Casimir bounds for spins 1/2 on a centred cuboctahedron

All 13 sites have spin s = 1/2. H = Σ J Sᵢ·Sⱼ over 36 bonds:
J = 2 on the path 1–2–…–12, 1–3, 1–6, 1–7, 2–8, 2–9, 3–5, 4–9, 4–10, 5–11, 6–11, 7–12, 8–12, 10–12
J = 1 on 1–13, 2–13, 3–13, 4–13, 5–13, 6–13, 7–13, 8–13, 9–13, 10–13, 11–13, 12–13
Bound E₀, the lowest of its 8192 energies, by splitting H into solvable pieces.

Bounds are rounded outwards (lower ones down, upper ones up). Gaps, the slack and its shares come from the printed numbers.

If H is a sum of pieces, E₀ is at least the sum of their lowest eigenvalues. S(A) sums the spins on the sites A, so S(A)² = Σ s(s+1) + 2Σ Sᵢ·Sⱼ. Two such spins of sizes a and b, coupled to c (written a ⊗ b → c), have S(A)·S(B) = [c(c+1) − a(a+1) − b(b+1)]/2. Images are under the 48 symmetries generated by (1 2)(4 5)(6 9)(7 8)(10 11), (2 3)(4 9)(5 8)(6 7)(11 12) and (1 6 11 10 9 2)(3 7 5 12 4 8).

Minimizing each bond, E₀ ≥ −24×2×(1/2)×(1/2 + 1) − 12×(1/2)×(1/2 + 1) = −45. That would need S₁₃·S(1…12) = −12×0.75 = −9, below its minimum −3.5.

A star is a site with some of its neighbours. A linear program shares the couplings among stars:
  S₁·S(2,3,6,7,13) ≥ −(1/2)×(5/2 + 1) = −1.75 [12 images]
Pairs in several pieces get their full J: 2×1 = 2 on 1–2 (and pairs equivalent by symmetry). So E₀ ≥ −12×1.75 = −21. No weights do better: ⟨Sᵢ·Sⱼ⟩ = −0.375 on 1–2; −0.25 on 1–13 (and images) obeys all such inequalities at this energy. But it makes S(1,2,3)² = 2.25 + 2×(−3×0.375) = 0, below its minimum 0.75.

Adding triangles and tetrahedra:
  0.25 S(1,2,3,13)² ≥ 0 [8 images]
  0.75 S(1,2,3)² ≥ 0.75×(1/2)×(3/2) = 0.5625 [8 images]
Pairs in several pieces get their full J: 1.5 + 0.5 = 2 on 1–2; 2×0.5 = 1 on 1–13 (and pairs equivalent by symmetry). Subtract the squares' s(s+1) terms, 26×0.75 = 19.5. So E₀ ≥ 8×0.5625 − 19.5 = −15. Bicliques such as S(1,13)·S(2,3,6,7) gain nothing.

S(A)², S(B)² and S(A)·S(B) commute, so mixed pieces are solvable too, bonded or not:
  (19/50) S₁·S(2,3,6,7,13) + (3/50) S(2,3,6,7,13)² is least at 1/2 ⊗ 3/2 → 1: (19/50)×(−5/4) + (3/50)×(15/4) = −1/4 [12 images]
  −(1/20) S₁·S(4,5,8,9,13) + (3/200) S(4,5,8,9,13)² is least at 1/2 ⊗ 1/2 → 1: −(1/20)×(1/4) + (3/200)×(3/4) = −1/800 [24 images]
  −(1/100) S(1,2,3)·S(4,10,12) + (17/200) S(1,2,3)² + (1/200) S(4,10,12)² is least at 1/2 ⊗ 1/2 → 1: −(1/100)×(1/4) + (17/200)×(3/4) + (1/200)×(3/4) = 13/200 [48 images]
  −(1/100) S₁·S₂ ≥ −(1/100)×(1/2)×(1/2) = −1/400 [24 images]
  (1/25) S₁·S₁₀ ≥ −(1/25)×(1/2)×(1/2 + 1) = −3/100; likewise S₂·S₁₁, S₃·S₁₂, S₄·S₇, S₅·S₈ and S₆·S₉
Pairs in several pieces get their full J: 2×19/50 + 6×17/100 + 3/25 + 3×3/100 + 4×1/100 − 3×1/100 = 2 on 1–2; 3/25 + 2×3/100 + 2×1/100 − 10×1/100 − 2×1/20 = 0 on 1–4; 2×3/25 − 4×1/100 − 4×1/20 = 0 on 1–5; 1/25 + 4×3/100 − 16×1/100 = 0 on 1–10; 19/50 + 4×3/25 + 8×3/100 − 2×1/20 = 1 on 1–13 (and pairs equivalent by symmetry). Subtract the squares' s(s+1) terms, (459/25)×(3/4) = 1377/100. So E₀ ≥ −12×1/4 − 24×1/800 + 48×13/200 − 24×1/400 − 6×3/100 − 1377/100 = −348/25.

Any state's mean energy bounds E₀ from above. A collinear state with 2, 3, 4, 6, 7, 8, 10, 11 down frustrates 1–13, 2–3, 2–8, 3–4, 4–10, 5–13, 6–7, 6–11, 7–8, 9–13, 10–11, 12–13 and gives −16×0.5 − 8×0.25 + 4×0.25 + 8×0.5 = −5. In a coupled state Sᵢ acts as gᵢS(A) (projection theorem), with g = 1 at first. Joining A to B adds the energy K times the product S(A)·S(B), where K = Σ J gᵢgⱼ over the bonds between them:
  Align S(1,8) to 1: g = 1/2.
  Align S(6,12) to 1: g = 1/2.
  S₃ with S₅, 1/2 ⊗ 1/2 → 0: product (0 − 0.75 − 0.75)/2 = −0.75, K = 2, energy −1.5.
  S₉ with S₁₀, 1/2 ⊗ 1/2 → 0: product (0 − 0.75 − 0.75)/2 = −0.75, K = 2, energy −1.5.
  S(1,8) with S₂, 1 ⊗ 1/2 → 1/2: product (0.75 − 2 − 0.75)/2 = −1, K = 2×2×(1/2) = 2, energy −2; g scales by (2 − 1)/0.75 = 4/3 and −1/3.
  S(6,12) with S₁₁, 1 ⊗ 1/2 → 1/2: product (0.75 − 2 − 0.75)/2 = −1, K = 2×2×(1/2) = 2, energy −2; g scales by (2 − 1)/0.75 = 4/3 and −1/3.
  S(1,2,8) with S(6,11,12), 1/2 ⊗ 1/2 → 1: product (2 − 0.75 − 0.75)/2 = 0.25, K = 2×2×(2/3)×(2/3) = 16/9, energy 4/9; g scales by 1/2 and 1/2.
  S(1,2,6,8,11,12) with S₇, 1 ⊗ 1/2 → 1/2: product (0.75 − 2 − 0.75)/2 = −1, K = 4×2×(1/3) = 8/3, energy −8/3; g scales by (2 − 1)/0.75 = 4/3 and −1/3.
  S(1,2,6,7,8,11,12) with S₄, 1/2 ⊗ 1/2 → 1: product (2 − 0.75 − 0.75)/2 = 0.25, K = 0, energy 0; g scales by 1/2 and 1/2.
  S(1,2,4,6,7,8,11,12) with S₁₃, 1 ⊗ 1/2 → 1/2: product (0.75 − 2 − 0.75)/2 = −1, K = 4×1×(2/9) + 2×1×(−1/9) + 1×(1/2) + 1×(−1/6) = 1, energy −1.
So E₀ ≤ −2×1.5 − 2×2 + 4/9 − 8/3 − 1 = −92/9, with S = 1/2 carried by S(1,2,4,6,7,8,11,12,13).

method | certified E₀ | relative gap to −11.124
36 bonds | ≥ −45.000 | 305%
+ 4395 stars | ≥ −21.000 | 89%
+ 40 triangles and tetrahedra | ≥ −15.000 | 35%
+ 150 bicliques | ≥ −15.000 | 35%
114 pieces as above | ≥ −13.920 | 25%
best mixed pieces found on pairs, ≤ 6 connected sites, stars or bicliques (<0.1 s) | ≥ −13.327 | 20%
SDP, ⟨O†O⟩ ≥ 0 for O linear in the spins (5 moments, <0.1 s) | ≥ −18.376 | 65%
SDP, O quadratic (70 moments, 0.2 s) | ≥ −12.291 | 10%
collinear | ≤ −5.000 | 55%
coupled | ≤ −10.222 | 8.1%
diagonalization (blocks ≤ 572, 0.3 s) | −11.125 to −11.124 | 0

Uncertified ⟨Sᵢ·Sⱼ⟩, averaged over images, in one of the degenerate ground states (coupled state in brackets): −0.211 (−0.192) on 1–2, −0.083 (−0.083) on 1–13. The last split's slack, −11.124 + 13.92 = 2.796, divides among its pieces by how far their means in that state (from unrounded correlations) exceed their minima:
piece | mean | minimum | share with images
−0.01 S(1,2,3)·S(4,10,12) + 0.085 S(1,2,3)² + 0.005 S(4,10,12)² | 0.0912 | 0.065 | 45%
0.38 S₁·S(2,3,6,7,13) + 0.06 S(2,3,6,7,13)² | −0.192 | −0.25 | 25%
−0.05 S₁·S(4,5,8,9,13) + 0.015 S(4,5,8,9,13)² | 0.022 | −1/800 | 20%
0.04 S₁·S₁₀ | −0.001 | −0.03 | 6%
−0.01 S₁·S₂ | 0.002 | −0.0025 | 4%

Diagonalization finds S = 1/2 for the ground state. It puts other total spins, led by 3/2, above −10.238, so at least 0.886 higher.